How much frustration a ferromagnet on a modulated face-centred cubic lattice survives, J = (−0.5, J₂, −1)

Spins 1/2 sit on an infinite face-centred cubic lattice with a periodic pattern of couplings. Its 3D cell has four sites (A1 to A4), and A2(0,−1,0) is A2 shifted by (0,−1,0) cells. Each cell's 24 bonds form three symmetry classes:
class 1, J₁ = −0.5: A1–A2, A1–A2(0,−1,0), A1–A4, A1–A4(−1,0,0), A2–A3, A2–A3(−1,0,0), A3–A4(0,0,−1), A3–A4(0,1,−1) (making a connected net)
class 2, J₂ > 0: A1–A2(1,0,0), A1–A2(1,−1,0), A1–A4(0,−1,0), A1–A4(−1,−1,0), A2–A3(0,−1,0), A2–A3(−1,−1,0), A3–A4(−1,0,−1), A3–A4(−1,1,−1) (making a connected net)
class 3, J₃ = −1: A1–A1(1,0,0), A1–A1(0,1,0), A2–A2(1,0,0), A2–A2(0,1,0), A3–A3(1,0,0), A3–A3(0,1,0), A4–A4(1,0,0), A4–A4(0,1,0) (making sheets)
H = Σ J Sᵢ·Sⱼ counts each bond once, with ħ = 1. Bound J₂*, the largest J₂ at which the fully polarized state is a ground state.

Bounds are rounded outwards (lower ones down, upper ones up). Gaps come from the printed bounds.

Let p₁, p₂, p₃ average the singlet projector Π = 1/4 − S·S by class. A cell's energy exceeds the polarized state's by 4p₁ − 8J₂p₂ + 8p₃. Three spins obey aΠ₁₂ + bΠ₂₃ ≥ Π₁₃/(1/a + 1/b) for a, b > 0, like conductances in series. The path A1–A2–A2(1,0,0) spans a class-2 bond. Sharing each ferromagnetic coupling among that path's symmetry copies gives 1/2 to its one class-1 bond and 1 to its one class-3 bond. So J₂* ≥ 1/(2 + 1) = 1/3.

To test magnons of long wavelength, tilt the spins by small angles proportional to u = 0, 9, 9, 0 on A1, A2, A3, A4, growing by 4, 1 and 0 per cell along the axes. A bond's Π is then proportional to (Δu)², and by class Σ(Δu)² is 2 × 4² + 2 × 8² + 2 × 9² = 322, 2 × 1² + 2 × 5² + 2 × 12² + 2 × 13² = 678 and 4 × 1² + 4 × 4² = 68. So J₂* ≤ (0.5 × 322 + 68)/678 = 229/678 < 0.338.

A search for compact bound states of two, three or four magnons found none that beats one magnon.

Spread the coefficients of 4p₁ − 8J₂p₂ + 8p₃ over a cluster to make an operator W, perhaps with added terms whose weights cancel over equivalent places. If W ≥ 0, then summing its symmetry copies shows that no state lies below the polarized one, so J₂* ≥ J₂. Here is one of 12 clusters tried with tuned weights, the best trade-off of bound and simplicity in its size range:
I, a triangle with two of its 22 neighbours: A1, A2, A1(−1,0,0), A2(0,−1,0), A1(−1,−1,0)
The table has the best J₂ at which a search by Newton's method certified each, to 0.001, with the number of free weights in brackets.
cluster | sites | equal weights | tuned weights | added pair terms | added four-site terms | gap relative to 0.338 | seconds
I | 5 | 0.182 | 0.337 (5) | none free | none free | 0.30% | 0.1

At J₂ = 0.33, number the sites of I from 1 to 5 and share out these weights evenly:
Π, class 1, total 4: 1.99 over 1–2; 2.01 over 1–4
Π, class 2, total −2.64: −1.31 over 2–3; −1.35 over 3–4; 0.02 over 4–5
Π, class 3, total 8: 8.27 over 1–3; −0.3 over 2–4; 0.03 over 3–5
Interval Cholesky factorization proves W ≥ 0.025 outside the polarized multiplet, where it vanishes, so J₂* ≥ 0.33. The table's 0.337 comes from a separate certificate at that J₂, with the weights tuned to seven decimals.

The best lower bound is the table's entry for I with tuned weights, whose certificate isn't printed. So 0.337 ≤ J₂* ≤ 0.338. The two sides are only 0.001 apart.